A particle in a convex octagon

The vertices are A(0, 0), B(5, 0), C(8, 2), D(10, 4), E(8, 8), F(7, 8), G(2, 7) and H(0, 5). Bound the lowest eigenvalue λ of the continuum −∇² with hard walls.

Bounds are rounded outwards (lower ones down, upper ones up), and mean energies are rounded up. Gaps and errors come from the printed bounds.

Each side has a linear function d that vanishes on it, and a point's distance from it is d/|∇d|.

side | function | length | value at (5, 4) | length/distance
AB | d₁ = y | 5 | 4 | 5/4
BC | d₂ = 3y + 10 − 2x | √13 | 12 | 13/12
CD | d₃ = y + 6 − x | 2√2 | 5 | 4/5
DE | d₄ = 24 − 2x − y | 2√5 | 10 | 1
EF | d₅ = 8 − y | 1 | 4 | 1/4
FG | d₆ = x + 33 − 5y | √26 | 18 | 13/9
GH | d₇ = x + 5 − y | 2√2 | 6 | 2/3
HA | d₈ = x | 5 | 5 | 1

The area is S = 60.5, the perimeter P = 29.8336, and the last column adds up to Q = 7.4944. As 7d₁ + d₂ + 2d₆ = 76, the inradius is R ≤ 76/(7 + √13 + 2√26) ≤ 3.654. With j = 2.4048255… the first zero of J₀, the classical inequalities for convex regions give:

name | inequality | bound
Hersch | λ ≥ (π/2R)² | 0.1848
Makai | λ ≥ (πP/4S)² | 0.1499
Faber–Krahn | λ ≥ πj²/S | 0.3003
Pólya–Szegő | λ ≤ j²Q/2S | 0.3582
Pólya | λ ≤ (πP/2S)² | 0.6000

Next, |∇ψ|² = (5/6)(∂yψ)² + (1/10)(2∂xψ − ∂yψ)² + (1/15)(3∂xψ + ∂yψ)². The longest chords in these directions are (38/5)×(0, 1) (between B and (5, 38/5)), (11/3)×(2, −1) (between G and (28/3, 10/3)) and (10/3)×(3, 1) (between D and (0, 2/3)). On a chord t×v, the squared derivative along v costs at least π²/t², so λ ≥ π²(125/8664 + 9/1210 + 3/500) ≥ 0.2750.

Barta's bound is the infimum of −∇²φ/φ for a positive φ. With φ = d₁^0.6 d₂^0.2 d₃^0.7 d₄^0.7 d₆^0.9 d₇^0.1 d₈^0.9 that ratio is

0.24/d₁² + 2.08/d₂² + 0.42/d₃² + 1.05/d₄² + 2.34/d₆² + 0.18/d₇² + 0.09/d₈² − 0.72/(d₁d₂) − 0.84/(d₁d₃) + 0.84/(d₁d₄) + 5.4/(d₁d₆) + 0.12/(d₁d₇) − 1.4/(d₂d₃) − 0.28/(d₂d₄) + 6.12/(d₂d₆) + 0.2/(d₂d₇) + 0.72/(d₂d₈) − 0.98/(d₃d₄) + 7.56/(d₃d₆) + 0.28/(d₃d₇) + 1.26/(d₃d₈) − 3.78/(d₄d₆) + 0.14/(d₄d₇) + 2.52/(d₄d₈) − 1.08/(d₆d₇) − 1.62/(d₆d₈) − 0.18/(d₇d₈).

Exact Bernstein coefficients on 33 triangles show it to be at least 0.253. At (5.3, 0.9), where d = (0.9, 2.1, 1.6, 12.5, 7.1, 33.8, 9.4, 5.3), it is 0.2540. This bound is below Faber–Krahn's.

Crouzeix–Raviart elements prove λ₂ ≥ 0.677, so Temple's bound is mean − variance/(0.677 − mean). The trial states are d₁d₂d₃d₄d₅d₆d₇d₈ times a polynomial. The mean energy and variance below belong to the polynomial that is best for Temple, and Rayleigh's upper bound has its own.

degree | terms | mean | variance | Temple | Rayleigh | gap/Rayleigh | time
0 | 1 | 0.3978 | 0.127 | no bound | 0.3978 | – | 9 ms
1 | 3 | 0.3936 | 0.126 | no bound | 0.3856 | – | 10 ms
2 | 6 | 0.3747 | 0.10554 | 0.0255 | 0.3475 | 93% | 10 ms
4 | 15 | 0.3788 | 0.0864 | 0.0890 | 0.3346 | 73% | 20 ms
6 | 28 | 0.3800 | 0.06996 | 0.1444 | 0.3306 | 56% | 30 ms
8 | 45 | 0.3789 | 0.05626 | 0.1901 | 0.3292 | 42% | 50 ms

Lehmann–Goerisch with 1066 quintic finite-element functions gives 0.3279951 ≤ λ ≤ 0.3279955. Measured from the latter, Temple's error at degree 8 is about 110 times Rayleigh's. At F, with 168.7°, ψ grows as r^1.07, but these polynomials as r².